Two-sided bounds on the ionization energies of dimethyldioxirane

Dimethyldioxirane, C₃H₆O₂, has the SMILES CC1(C)OO1, whose order numbers its heavy atoms. The conformer taken has these (x, y, z) in Å and their images under x → −x and y → −y: C1 (0, −1.29, 0.32), C2 (0, 0, −0.46), O4 (−0.75, 0, −1.64), H on C1 (0.89, −1.35, 0.96), H on C1 (0, −2.14, −0.37). Ĥ is the Coulomb Hamiltonian of 10 electrons (30 more are frozen) in 8 orbitals: 4b₂² 9a₁² 4b₁² 5b₂² 2a₂² of Hartree–Fock (RHF) in cc-pVDZ, and the span of their 3 most occupied MP2 natural virtuals. Its rounded integrals define a finite-basis problem, not the continuum one. Energies are in eV, with totals counted from E(RHF) = −266.716 Eh. The Fock levels are 4b₂ −14.84 (43% on H), 9a₁ −14.59, 4b₁ −14.09, 5b₂ −13.37, 2a₂ −12.68, 5b₁ 8.97, 10a₁ 23.35 and 6b₂ 27.02. Percentages are uncertified weights of orbitals on atoms (all H together) and, below, of vectors in excitations i → a of the RHF determinant (only the largest are listed).

ψ is the lowest of 318 ¹A₁ states (in C₂v). Bound the vertical ionization energies I₁ ≤ I₂ ≤ …, counted within each symmetry, to ²A₂, ²B₂ and ²B₁ states of C₃H₆O₂⁺ in the same orbitals, with trial spaces of up to n + 1 holes and n particles (1h, 2h1p, …) and sharp floors under higher levels. Bounds are rounded outwards. Widths are taken from the printed bounds; other table entries, intermediate steps and diagnostics use unrounded values.

As exceptions, the intervals for I + ε and comparisons between bounds come from the printed numbers. In the tables, the Ritz value θ₁ is an upper bound, and so is rounded up.

A converged Temple bound fixes ψ's energy at −1.1161. Counted from there, Ritz values θ_j are upper bounds on I_j. Let W be the Gram matrix of their residuals, with W₁₁ = σ₁². Let β_m be level m + 1, rounded down after an untimed diagonalization and proved by a Cholesky factorization, so that I_(m+1) ≥ β_m. If θ_m < β_m, the eigenvalues of the m×m matrix θ_j δ_jk − W_jk/√((β_m − θ_j)(β_m − θ_k)) are lower bounds on I₁ to I_m (Lehmann; Temple for m = 1).

²A₂ has 582 states, beginning with 93% 2a₂ hole, 95% 4b₁ 2a₂ → 5b₁, 93% 4b₁ 2a₂ → 5b₁ and 91% 9a₁ 5b₂ → 5b₁, and β₁ = 21.61, β₂ = 22.62 and β₃ = 24.94. The bare 2a₂ hole has θ = 12.683 + 1.116, and 45% of its variance is from 2h1p terms; its largest part is 14% 9a₁ 4b₁ 2a₂ → 5b₁ 10a₁. At 3h2p, θ₁ = 11.637, θ₂ = 21.833, W₁₁ = 4.513, W₂₂ = 11.92 and |W₁₂| = 0.5252. Temple gives I₁ ≥ 11.637 − 4.513/(21.61 − 11.637) ≈ 11.18. For m = 2 the diagonal is 11.637 − 4.513/10.983 = 11.23 and 21.833 − 11.92/0.787 = 6.69, and the coupling 0.5252/√(10.983×0.787) = 0.179, so I₁ ≥ 6.66 and I₂ ≥ 11.23.
space | size | ms | θ₁ | σ₁ | I₁ ≥ (m = 1) | I₁ ≥ (m = 2) | I₁ ≥ (m = 3) | I₂ without β₁
1h | 1 | 0.7 | 13.80 | 8.94 | 3.57 | – | – | –
2h1p | 19 | 1 | 12.36 | 5.88 | 8.61 | −118 | 2.56 | [9.78, 22.40]
3h2p | 116 | 2 | 11.64 | 2.12 | 11.18 | 6.66 | 11.29 | [17.72, 21.84]
4h3p | 317 | 7 | 11.587 | 0.829 | 11.517 | 11.523 | 11.534 | [21.46, 21.63]
5h4p | 503 | 17 | 11.5794 | 0.219 | 11.5745 | 11.5749 | 11.5757 | [21.6087, 21.6160]
6h5p | 572 | 22 | 11.5790 | 0.0288 | 11.5788 | 11.5788 | 11.5788 | [21.6157, 21.6158]
At 5h4p, m = 3 is 1.3 times as tight as Temple. At 2h1p, m = 2 is 35 times looser than Temple.

²B₂ has 594 states, beginning with 92% 5b₂ hole, 94% 4b₂ hole, 92% 9a₁ 2a₂ → 5b₁ and 84% 4b₁ 5b₂ → 5b₁, and β₁ = 14.65, β₂ = 21.76 and β₃ = 24.58. The bare 5b₂ hole has θ = 13.370 + 1.116, and 21% of its variance is from 2h1p terms; its largest part is 22% 9a₁ 5b₂ 2a₂ → 5b₁ 6b₂. At 3h2p, Temple gives I₁ ≥ 12.837 − 2.034²/(14.65 − 12.837) ≈ 10.55.
space | size | ms | θ₁ | σ₁ | I₁ ≥ (m = 1) | I₁ ≥ (m = 2) | I₁ ≥ (m = 3) | I₂ without β₁
1h | 2 | 1 | 14.49 | 8.64 | −442 | 3.11 | – | [5.52, 15.96]
2h1p | 21 | 1 | 13.71 | 6.92 | −37.11 | 5.61 | 8.66 | [9.58, 15.74]
3h2p | 120 | 2 | 12.84 | 2.03 | 10.55 | 12.36 | 12.48 | [14.42, 14.69]
4h3p | 323 | 7 | 12.80 | 1.16 | 12.06 | 12.64 | 12.68 | [14.49, 14.68]
5h4p | 512 | 18 | 12.7840 | 0.156 | 12.7709 | 12.7812 | 12.7819 | [14.6585, 14.6599]
6h5p | 584 | 21 | 12.7839 | 0.0690 | 12.7812 | 12.7832 | 12.7834 | [14.6591, 14.6599]
At 1h, m = 2 is 40 times as tight as Temple.

²B₁ has 588 states, beginning with 97% 4b₁ hole, 86% 2a₂² → 5b₁, 51% 5b₂² → 5b₁ and 86% 4b₁² → 5b₁, and β₁ = 19.67, β₂ = 25.04 and β₃ = 25.64. The bare 4b₁ hole has θ = 14.094 + 1.116, and 13% of its variance is from 2h1p terms; its largest part is 30% 9a₁ 4b₁ 2a₂ → 5b₁ 6b₂. At 2h1p, Temple gives I₁ ≥ 14.947 − 6.686²/(19.67 − 14.947) ≈ 5.48.
space | size | ms | θ₁ | σ₁ | I₁ ≥ (m = 1) | I₁ ≥ (m = 2) | I₁ ≥ (m = 3)
1h | 1 | 0.8 | 15.22 | 7.37 | 3.03 | – | –
2h1p | 20 | 1 | 14.95 | 6.69 | 5.48 | 10.51 | –
3h2p | 117 | 2 | 14.06 | 1.34 | 13.73 | 13.89 | −33.65
4h3p | 320 | 6 | 14.047 | 0.940 | 13.889 | 13.966 | 13.970
5h4p | 506 | 15 | 14.0372 | 0.0835 | 14.0358 | 14.0364 | 14.0365
6h5p | 578 | 19 | 14.0371 | 0.0114 | 14.0370 | 14.0370 | 14.0370
At 2h1p, m = 2 is 2.1 times as tight as Temple. At 3h2p, m = 3 is 140 times looser than Temple.

The best bounds, including those from β, compare with Koopmans' theorem (ε is the Fock level, as rounded) as follows, for the distinct tabulated levels enclosed to within 2 eV:
state | largest part | I | width/I | Koopmans' −ε | I + ε
1 ²A₂ | 93% 2a₂ hole | [11.5788, 11.5790] | 0.0017% | 12.68 | [−1.1012, −1.1010]
1 ²B₂ | 92% 5b₂ hole | [12.7834, 12.7839] | 0.0039% | 13.37 | [−0.5866, −0.5861]
1 ²B₁ | 97% 4b₁ hole | [14.0370, 14.0371] | 0.00071% | 14.09 | [−0.0530, −0.0529]
2 ²B₂ | 94% 4b₂ hole | [14.6591, 14.6599] | 0.0055% | 14.84 | [−0.1809, −0.1801]
2 ²A₂ | 95% 4b₁ 2a₂ → 5b₁ | [21.6157, 21.6158] | 0.00046% | – | –